Bounds on the magnetization curve of the spin-1 Heisenberg antiferromagnet on the doubled body-centred cubic lattice, J = (1, 3/4)

Spins 1 sit on the infinite doubled body-centred cubic lattice (two copies, or layers, joined site by site). Its 3D cell has two sites (A1, A2), and A1(1,0,0) is A1 shifted by (1,0,0) cells. Each cell's nine bonds form two symmetry classes:
class 1, J₁ = 1: A1–A1(1,0,0), A1–A1(0,1,0), A1–A1(0,0,1), A1–A1(1,1,1), A2–A2(1,0,0), A2–A2(0,1,0), A2–A2(0,0,1), A2–A2(1,1,1) (in a layer, making separate nets)
class 2, J₂ = 3/4: A1–A2 (rungs, making dimers)
H = Σ J Sᵢ·Sⱼ − h Σ Sᶻᵢ counts each bond once, with ħ = 1. Bound the ground-state energy per site e at every h ≥ 0, and the field h* at which all spins become polarized.

Decimal bounds and ranges are rounded outwards (lower ends down, upper ends up). Gaps come from the rounded bounds.

Let c₁, c₂ be the mean of ⟨S·S⟩ over each class, and m that of ⟨Sᶻ⟩. Then e = 4c₁ + (3/8)c₂ − hm. A piece with total spin T has Tᶻ ≤ T, so any rising line under its levels, plotted against T, is an operator inequality in Tᶻ. Averaged over the piece's symmetry copies, it holds for these means in any state. S₁, S₂, … are a piece's spins as listed, and a sum of spins shares its letter with its quantum number.

The bond A1–A1(1,0,0) has levels −2, −1, 1 at T = 0, 1, 2, so c₁ ≥ max[−2, 2m − 2, 4m − 3].
The bond A1–A2 likewise gives c₂ ≥ max[−2, 2m − 2, 4m − 3].
(a) On the complete bipartite graph of 2 + 4 sites {A1, A1(1,1,0), A1(1,0,0), A1(0,1,0), A1(0,0,−1), A1(1,1,1)}, K = S₁+S₂, L = S₃+S₄+S₅+S₆ and T = K+L give K·L = (1/2)T(T+1) − (1/2)L(L+1) − (1/2)K(K+1). Its lowest level for each T is −6, −8, −10, −7, −3, 2, 8 at T = 0, 1, 2, 3, 4, 5, 6, and Tᶻ averages to 6m. So
  8c₁ ≥ max[−10, 18m − 16, 24m − 19, 30m − 23, 36m − 28].
(b) On the eight-arm star {A1, A1(1,0,0), A1(−1,0,0), A1(0,1,0), A1(0,−1,0), A1(0,0,1), A1(0,0,−1), A1(1,1,1), A1(−1,−1,−1)}, K = S₂+…+S₉ and T = S₁+K give S₁·K = (1/2)T(T+1) − (1/2)K(K+1) − 1. Its lowest level for each T is −2, −3, −4, −5, −6, −7, −8, −9, −1, 8 at T = 0, 1, 2, 3, 4, 5, 6, 7, 8, 9, and Tᶻ averages to 9m. So
  8c₁ ≥ max[−9, 72m − 65, 81m − 73].
(c) On the square {A1, A2(1,0,0), A2, A1(1,0,0)} (opposite corners first), K = S₁+S₂, L = S₃+S₄ and T = K+L give K·L = (1/2)T(T+1) − (1/2)L(L+1) − (1/2)K(K+1). Its lowest level for each T is −6, −5, −3, 0, 4 at T = 0, 1, 2, 3, 4, and Tᶻ averages to 4m. So
  2c₁ + 2c₂ ≥ max[−6, 4m − 6, 8m − 7, 12m − 9, 16m − 12].

Minimizing e under these, with c₁ ≤ 1, c₂ ≤ 1 and |m| ≤ 1, gives a broken line:
h | optimal c₁, c₂ | optimal m | e ≥
0 to 3/4 | −9/8, −15/8 | 0 | −333/64
3/4 to 3/2 | −9/8, −11/8 | 1/4 | −321/64 − (1/4)h
3/2 to 309/32 | −9/8, −59/72 | 7/18 | −923/192 − (7/18)h
309/32 to 105/8 | −7/8, −5/8 | 1/2 | −239/64 − (1/2)h
105/8 to 67/4 | −1/2, −1/4 | 5/8 | −67/32 − (5/8)h
67/4 to 35/2 | 0, 0 | 3/4 | −(3/4)h
above 35/2 | 1, 1 | 1 | 35/8 − h
As e is concave in h, and its slope is at least −1, only the corners need proof, each by a positive combination of the inequalities. For example:
  h = 0: e = (29/8)c₁ + (3/8)(c₁ + c₂) ≥ −261/64 − 9/8 = −333/64
  h = 309/32: e = (29/32)(4c₁ − 9m) + (3/8)(c₁ + c₂ − 4m) ≥ −29/4 − 21/16 = −137/16
  h = 35/2: e = 4(c₁ − 4m) + (3/8)(c₂ − 4m) ≥ −12 − 9/8 = −105/8

Trial states give upper bounds. In the cone state the spins have azimuth 0° at A1, 180° at A2, advancing by 180°, 180° and 180° per cell along the axes, and one polar angle θ. So e ≤ −(35/8) sin²θ + (35/8) cos²θ − h cos θ, which is least at cos θ = (2/35)h, up to 1.
State 1 has all spins up: c₁ = 1, c₂ = 1 and m = 1, so e ≤ 35/8 − h.

The pieces are added one at a time below. Gaps are relative to 4.375, the size of the trial energy at h = 0. The last column is what the inequalities allow once e is at most the trial energy, before that is rounded.
h | e ≥ from bonds | with (a) | with (b) | with (c) | e ≤ | gap | m over its saturated value
0 | −8.750 | −5.750 | −5.250 | −5.204 | −4.375 (cone) | 19% | ≤ 0.44
2.5 | −8.750 | −6.334 | −5.931 | −5.780 | −4.553 (cone) | 28% | ≤ 0.55
5 | −8.750 | −7.167 | −6.903 | −6.752 | −5.089 (cone) | 38% | ≤ 0.64
7.5 | −8.750 | −8.000 | −7.875 | −7.724 | −5.982 (cone) | 40% | 0.11 to 0.72
10 | −9.375 | −8.875 | −8.875 | −8.735 | −7.232 (cone) | 34% | 0.21 to 0.79
12.5 | −10.625 | −10.125 | −10.125 | −9.985 | −8.839 (cone) | 26% | 0.31 to 0.86
15 | −11.875 | −11.563 | −11.563 | −11.469 | −10.803 (cone) | 15% | 0.41 to 0.93

Above h = 35/2 the lower bound equals the polarized state's energy, so h* ≤ 35/2 = 17.5. The cone is lower than that state up to h = 35/2. So h* = 35/2 exactly.